Anisotropic two-photon Rabi model with a Kerr term: lowest level of a sector

A doublet (σz = ±1, σ₊ = σ₋† = |↑⟩⟨↓|) couples to an untruncated oscillator a. In units of a's quantum,
H = a†a + 0.1σz + 0.05a†²a² + 0.2(a²σ₊ + a†²σ₋) + 0.6(a†²σ₊ + a²σ₋).
Enclose the lowest energy E among the states that H connects to |0,↓⟩ (no quanta).

Bounds are rounded outwards (lower ones down, upper ones up). Gaps, misses and percentage errors come from the printed numbers.

a²σ₊ annihilates |0,↓⟩, and a†²σ₊ and a†²σ₋ alternately generate |0,↓⟩, |2,↑⟩, |4,↓⟩, |6,↑⟩, |8,↓⟩, …. In this chain d(n) = ⟨n|H|n⟩ and β(n) = ⟨n−1|H|n⟩², counting sites from 0.
|4j,↓⟩: d(2j) = 4j − 0.1 + 0.05(4j)(4j−1) = 0.8j² + 3.8j − 0.1, β(2j) = 0.04(4j)(4j−1).
|4j+2,↑⟩: d(2j+1) = (4j+2) + 0.1 + 0.05(4j+2)(4j+1) = 0.8j² + 4.6j + 2.2, β(2j+1) = 0.36(4j+2)(4j+1).
Thus d = −0.1, 2.2, 4.5, 7.6, 10.7, 14.6, 18.5, 23.2, … and β = 0, 0.72, 0.48, 10.8, 2.24, 32.4, 5.28, 65.52, ….

For any weight q > 0, a link can lower the energy by at most qψ(n)² + (β/q)ψ(n−1)², by a completed square. So H ≥ diag R, with R(n) = d(n) − q(n) − β(n+1)/q(n+1) and q(0) = 0. The weights q(2j) = 0.8(4j) and q(2j+1) = 1.2(4j+2) give
R(2j) = 0.8j² + 3.8j − 0.1 − 0.8(4j) − 0.3(4j+1) = 0.8j² − 0.6j − 0.4,
R(2j+1) = 0.8j² + 4.6j + 2.2 − 1.2(4j+2) − 0.05(4j+3) = 0.8j² − 0.4j − 0.35.
So R = −0.4, −0.35, −0.2, 0.05, 1.6, … and E ≥ R(0) = −0.4.

Now keep sites 0 to 3 exact. For the tail, q(2j) = 0.8(4j) and q(2j+1) = 1.25(4j+2) give
R(2j) = 0.8j² + 3.8j − 0.1 − 0.8(4j) − 0.288(4j+1) = 0.8j² − 0.552j − 0.388,
R(2j+1) = 0.8j² + 4.6j + 2.2 − 1.25(4j+2) − 0.05(4j+3) = 0.8j² − 0.6j − 0.45.
Beyond site 3, R(n) ≥ R(5) = 1.55 ≥ x = −0.3934, so there the pivots of H − x, eliminated inwards by p(n) = d(n) − x − β(n+1)/p(n+1), are at least q(n). From q(4) = 6.4, rounding down:
p(3): 7.9934 − 2.24/6.4 → 7.6434
p(2): 4.8934 − 10.8/7.6434 → 3.4804
p(1): 2.5934 − 0.48/3.4804 → 2.4554
p(0): 0.2934 − 0.72/2.4554 → 0.0001
All are positive, so E ≥ −0.3934. The state ψ = (100, −35, 7, −3) has Σψ² = 11283 and Σdψ² = −1000 + 2695 + 220.5 + 68.4 = 1983.9, and the links subtract 2(3500√0.72 + 245√0.48 + 21√10.8) ≥ 6417.2, so ⟨H⟩ ≤ (1983.9 − 6417.2)/11283 ≤ −0.3929.

The coupling lowers the level by S = d(0) − E ≈ 0.293. Each row is a separate certificate, whose pivots keep more digits than the worked ones.
last site kept | lower (pivots) | upper (chain cut there) | gap/S | time
1 | −0.395 | −0.379 | 0.055 | 5 ms
2 | −0.3934 | −0.3890 | 0.015 | 4 ms
3 | −0.39325 | −0.39298 | 9.2e-4 | 3 ms
4 | −0.393175 | −0.393128 | 1.6e-4 | 3 ms
6 | −0.39316625 | −0.39316602 | 7.8e-7 | 4 ms
7 | −0.3931661818 | −0.3931661757 | 2.1e-8 | 4 ms

The bound −0.4 misses by 2.3% of S, of which 95.5% is ⟨R⟩ − R(0) and 4.5% the dropped squares. Uncertified, ⟨a†a⟩ ≈ 0.234 and ⟨σz⟩ ≈ −0.786.

Second-order perturbation theory about site 0 gives −0.1 − 0.72/2.3 ≈ −0.4130, which is too low by 6.8% of S. Fourth order adds (0.72/2.3²)(0.72/2.3 − 0.48/4.6) ≈ 0.0284, and the sum, −0.3846, is too high by 2.9% of S. Without the odd links (rotating-wave approximation) the lowest level is the unpaired |0,↓⟩, at −0.1, which is too high by 100% of S.

With the couplings scaled by λ, new round weights, and the miss and S taken from each row's upper bound:
λ | bound from the least R | E | its miss/S
0.25 | −0.12250 | [−0.11946, −0.11945] | 16%
0.5 | −0.1900 | [−0.1767, −0.1766] | 17%
1.5 | −0.875 | [−0.765, −0.764] | 17%
2 | −2.868 | [−2.086, −2.085] | 39%
3 | −12.00 | [−10.14, −10.13] | 19%